The best order of 7 unequal ions in a linear harmonic trap

7 classical particles move on the x axis: 3 of kind A (charge q = 2, trap energy x²), 2 of kind B (charge q = 3, trap energy 1.5x²), 1 of kind C (charge q = 6, trap energy 3x²) and 1 of kind D (charge q = 9, trap energy 4.5x²). A pair at distance r adds qq′/r. Find the order in the ground state, and enclose its energy E₀.

Bounds, including the cost of other orders, are rounded outwards (lower ones down, upper ones up) after allowing for numerical error, which can move even a round value, and the closest rival's energy is rounded down and its slack up. Percentages come from the printed bounds.

Clusters first. Write each trap energy as kx²/2. The k total 27, so Lagrange's identity bounds the trap energy below by Σ_pairs kk′r²/54, and each pair can be minimized alone.
pair | number | energy | best r | minimum
AA | 3 | (2/27)r² + 4/r | 3 | 2.0000
AB | 6 | (1/9)r² + 6/r | 3 | 3.0000
AC | 3 | (2/9)r² + 12/r | 3 | 6.0000
AD | 3 | (1/3)r² + 18/r | 3 | 9.0000
BB | 1 | (1/6)r² + 9/r | 3 | 4.5000
BC | 2 | (1/3)r² + 18/r | 3 | 9.0000
BD | 2 | (1/2)r² + 27/r | 3 | 13.5000
CD | 1 | r² + 54/r | 3 | 27.0000
So E₀ ≥ 145.49. The sum of a triple's three such pair energies has the minimum (certified as below) AAA 6.694 (×1), ABA 8.819 (×6), ACA 15.007 (×3), ADA 21.094 (×3), ABB 11.630 (×3), ACB 19.430 (×6), ADB 27.074 (×6), ADC 44.829 (×3), BCB 24.531 (×1), BDB 33.767 (×1), BDC 53.581 (×2). Each pair lies in 5 triples, and dividing the total by 5 gives E₀ ≥ 156.35. The 35 clusters of 4, divided by 10, give 166.63. The 21 clusters of 5, divided by 10, give 174.69.

In a fixed order each pair energy is convex in x′ − x, so it lies above its tangent at trial positions, a constant force qq′/r². The particles then decouple. With G the net force on one from the others, minimizing kx²/2 − Gx gives E ≥ E_trial − Σ (kx − G)²/(2k) for that whole order. Take AABDCBA at −3.94, −2.96, −1.99, −0.46, 1.34, 2.73, 3.87. For each later particle, a row gives the distance, the pair energy and the force on that particle.
A₁ | 0.98, 4.0816, 4.165 | 1.95, 3.0769, 1.578 | 3.48, 5.1724, 1.486 | 5.28, 2.2727, 0.43 | 6.67, 0.8996, 0.135 | 7.81, 0.5122, 0.066
A₂ | 0.97, 6.1856, 6.377 | 2.5, 7.2, 2.88 | 4.3, 2.7907, 0.649 | 5.69, 1.0545, 0.185 | 6.83, 0.5857, 0.086
B₃ | 1.53, 17.6471, 11.534 | 3.33, 5.4054, 1.623 | 4.72, 1.9068, 0.404 | 5.86, 1.0239, 0.175
D₄ | 1.8, 30, 16.667 | 3.19, 8.4639, 2.653 | 4.33, 4.157, 0.96
C₅ | 1.39, 12.9496, 9.316 | 2.53, 4.7431, 1.875
B₆ | 1.14, 5.2632, 4.617
particle | G | kx | slack
A₁ | −7.86 | −7.88 | 0.00010
A₂ | −6.012 | −5.92 | 0.0021
B₃ | −5.781 | −5.97 | 0.0060
D₄ | −4.38 | −4.14 | 0.0032
C₅ | 8.178 | 8.04 | 0.0016
B₆ | 8.076 | 8.19 | 0.0022
A₇ | 7.779 | 7.74 | 0.00038
The rows' pair energies sum to 16.0154 + 17.8165 + 25.9832 + 42.6209 + 17.6927 + 5.2632, and the trap adds 62.7206. The minimum for AABDCBA is therefore in [188.096, 188.113].

trial for AABDCBA | lower | upper | gap/E₀
equal spacing 1.3 from −4.1, matched to the equilibrium | 133 | 196 | 33%
equilibrium rounded to 0.1 | 187.38 | 188.19 | 0.43%
equilibrium rounded to 0.01 | 188.096 | 188.113 | 0.0090%
equilibrium rounded to 0.001 | 188.111182 | 188.111272 | 4.8×10⁻⁵%
Measured from the final upper bound, the cluster bounds leave 23%, 17%, 11% and 7.1%.

The closest rival, AACDBBA, taken at −3.89, −2.89, −1.61, 0.21, 1.71, 2.79, 3.91, has the unbalanced forces 0.009, 0.027, 0.034, −0.015, 0.022, −0.131, 0.064, so it can't go below its energy less its slack, 188.1801 − 0.0043 = 188.1758. Certifying all 210 orders (up to reflection) at their equilibria, in interval arithmetic, took 0.5 s. The table has the lowest 14 and the highest two.
rank | order | spacings | E, at least
1 | AABDCBA | 0.98, 0.98, 1.52, 1.80, 1.39, 1.14 | 188.111262
2 | AACDBBA | 1.00, 1.28, 1.82, 1.50, 1.08, 1.13 | 188.1797
3 | ABADCBA | 1.13, 0.95, 1.37, 1.80, 1.39, 1.14 | 188.254
4 | AABCDBA | 0.97, 0.96, 1.29, 1.79, 1.63, 1.16 | 188.458
5 | AABDCAB | 0.98, 0.97, 1.52, 1.80, 1.23, 1.06 | 188.542
6 | ABACDBA | 1.11, 0.93, 1.14, 1.78, 1.63, 1.16 | 188.651
7 | AAADCBB | 0.97, 0.85, 1.39, 1.79, 1.34, 1.20 | 188.654
8 | AACDBAB | 1.00, 1.28, 1.82, 1.49, 0.93, 1.04 | 188.674
9 | ABADCAB | 1.12, 0.95, 1.37, 1.80, 1.23, 1.06 | 188.686
10 | AACBDBA | 0.99, 1.26, 1.26, 1.46, 1.63, 1.16 | 188.726
11 | ABCDAAB | 1.14, 1.38, 1.80, 1.36, 0.82, 1.04 | 188.767
12 | AAACDBB | 0.96, 0.83, 1.17, 1.79, 1.58, 1.23 | 188.769
13 | AADCBBA | 1.02, 1.52, 1.79, 1.27, 1.06, 1.12 | 188.772
14 | AACDABB | 1.00, 1.28, 1.81, 1.34, 0.92, 1.18 | 188.778
209 | CBBAAAD | 1.31, 0.92, 0.77, 0.66, 0.69, 1.30 | 198.62
210 | CBAAABD | 1.30, 0.80, 0.66, 0.66, 0.79, 1.46 | 198.85
The first equilibrium's energy is at most 188.111263. So 188.111262 ≤ E₀ ≤ 188.111263, and the ground state is AABDCBA. Any inequivalent order costs at least 0.068 more, about 0.036% of E₀.